Sums of squares for the gap of a qutrit chain with a matrix-product ground state

On an infinite chain with the states |0⟩, |1⟩, |2⟩, Ω has amplitudes ⋯A(s₁)A(s₂)⋯, where
A(0) = [[1,1], [−1,−1]]
A(1) = [[1,2], [0,1]]
A(2) = [[1,−2], [0,−1]]
In H = Σhᵢ, each h projects 2 adjacent sites on the kernel of their density matrix in Ω. Bound the bulk gap Δ.

All bounds are rounded outwards (lower ones down, upper ones up). The percentage width comes from the printed bounds, as does the percentage after “at least”, which is rounded down.

The entries of A(s₁)A(s₂) give the 2-site states that occur in Ω:
(1,1): |01⟩ + |02⟩ − |10⟩ + |11⟩ + |12⟩ + 3|20⟩ + |21⟩ + |22⟩
(1,2): 3|01⟩ − 3|02⟩ − |10⟩ + 4|11⟩ − 4|12⟩ + 3|20⟩
(2,1): −|01⟩ − |02⟩ − |10⟩ + |20⟩
(2,2): −3|01⟩ + 3|02⟩ − |10⟩ + |11⟩ − |12⟩ + |20⟩ − |21⟩ + |22⟩
They span 4 of 9 dimensions. Products of length 2 span all 2×2 matrices and 3 sites have exactly 4 zero-energy states. So on any longer stretch those differ only by their end indices, and Ω is the infinite chain's only one. The range of h, split into the parts P that it does not mix, is the orthogonal complement, spanned by these vectors:
P₁: |00⟩
P₂: |11⟩ + |12⟩ − |21⟩ − |22⟩; |01⟩ − |10⟩ − |11⟩ − 2|21⟩ + |22⟩; |01⟩ + |02⟩ − |10⟩ − 2|11⟩ − |12⟩ + |20⟩ − |21⟩ − 2|22⟩; 2|10⟩ − 2|11⟩ − |12⟩ + 2|20⟩ − |21⟩

The transfer map E(X) = ΣA(s)XA(s)ᵀ is [[3,1,1,9], [−1,−1,−1,3], [−1,−1,−1,3], [1,1,1,3]] on X₁₁,X₁₂,X₂₁,X₂₂. From x(x − 6)(x² + 2x − 4) = 0 its top eigenvalue is λ = 6, with left eigenvector L = [[3,2], [2,13]] and right R = diag(3, 1). The next in modulus is −3.24, so the correlation length is 1.62.

One site has density matrix [[8,−1,2], [−1,7,−4], [2,−4,7]]/22. A single mode Σₓe^(ikx)(Oₓ − ⟨O⟩)Ω is orthogonal to Ω, so Δ is at most its energy f/S, where f and S are the Fourier sums over all x of ⟨O₀†HOₓ⟩ and of the connected Cₓ = ⟨O₀†Oₓ⟩:
O | ⟨O⟩ | C₀, C₁, C₂ | f | k | S | Δ ≤
|0⟩⟨0| | 4/11 | 28/121, −16/121, 76/1089 | 131/1375 − (193/5500) cos k | π | 4/5 | 0.163
|0⟩⟨1| | −1/22 | 153/484, 107/1452, 29/3267 | 0.379 + 0.123 cos k | 0 | 0.485 | 1.04
|0⟩⟨2| | 1/11 | 75/242, −1/121, 79/13068 | 529/1000 − 0.0136 cos k | π | 58/165 | 1.55
|1⟩⟨0| | −1/22 | 175/484, 107/1452, 29/3267 | 137/375 + (23/275) cos k | 0 | 0.530 | 0.848
|1⟩⟨1| | 7/22 | 105/484, 8/1089, −31/3267 | 0.211 + (19/3000) cos k | π/2 | 0.232 | 0.910
|1⟩⟨2| | −2/11 | 69/242, 7/1452, 3/242 | 3549/11000 + (301/11000) cos k | π | 7/22 | 116/125
|2⟩⟨0| | 1/11 | 43/121, −1/121, 79/13068 | 0.608 − (183/5500) cos k | π | 131/330 | 1.62
|2⟩⟨1| | −2/11 | 69/242, 7/1452, 3/242 | 303/1000 + (73/3000) cos k | π | 7/22 | 0.876
|2⟩⟨2| | 7/22 | 105/484, −80/1089, 145/3267 | 0.172 − (1/264) cos k | π | 73/132 | 0.318
Optimizing a plane wave of one tensor B that replaces the A's on 1, 2, 3, 4, 5 sites (8, 24, 72, 216, 648 parameters, 2 s) gives Δ ≤ 0.0916, 0.0860, 0.08574, 0.08572, 0.08571 at k = π.

Lower bounds. Let εₘ be the least nonzero level of m consecutive terms with open ends. Terms more than 1 apart commute, so their products are ≥ 0, and ‖h‖ ≤ 1. Squaring the block and adding its translates, as Knabe did, then gives Δ ≥ (mεₘ − 1)/(m − 1), which no length below makes positive. More flexibly, a semidefinite program makes Σᵢⱼhᵢhⱼ/(m − |i − j|) − γΣhᵢ/m + Y⊗1 − 1⊗Y ≥ 0 on the block, where Y acts on the excited states of m − 1 terms, within each class of strings that they connect. Over all translates Y cancels and only distant products are missing, so H² ≥ γH and Δ ≥ γ.
m | largest matrix | εₘ ≥ | unknowns in Y | γ | seconds
2 | 26 | 0.2145 | 11 | fails (≈ −0.053) | 0.02
3 | 80 | 0.1823 | 254 | 0.0764 | 0.1
4 | 242 | 0.1491 | 2927 | 0.08482 | 8

What mattered at m = 3. Each version of that inequality is limited by a worst block state (uncertified), whose products at distance 0, 1, … add up to about the best γ, in units of its energy. With Y = 0 it has 43, 51, 6% of its energy on successive terms, whereas Y forces equal shares.
version | % of its energy in the leading parts of h | products by distance | γ
Y = 0 | P₂: 100, the rest: <1 | 1.000, −1.226, 0.018 | none
no products beyond distance 1 | P₂: 98, P₁: 2 | 1.0000, −0.9996 | 0.000377
full | P₂: 99, P₁: 1 | 1.0000, −0.9499, 0.0264 | 0.0764
The best trial state puts 1, 99% of its energy in P₁, P₂.

So 0.08482 ≤ Δ ≤ 0.08571, a width of 1.0% of the upper bound. The level ε₄ exceeds Δ by at least 73%. A ring of 9 sites has gap 0.110 (uncertified), but these bounds are for the infinite chain.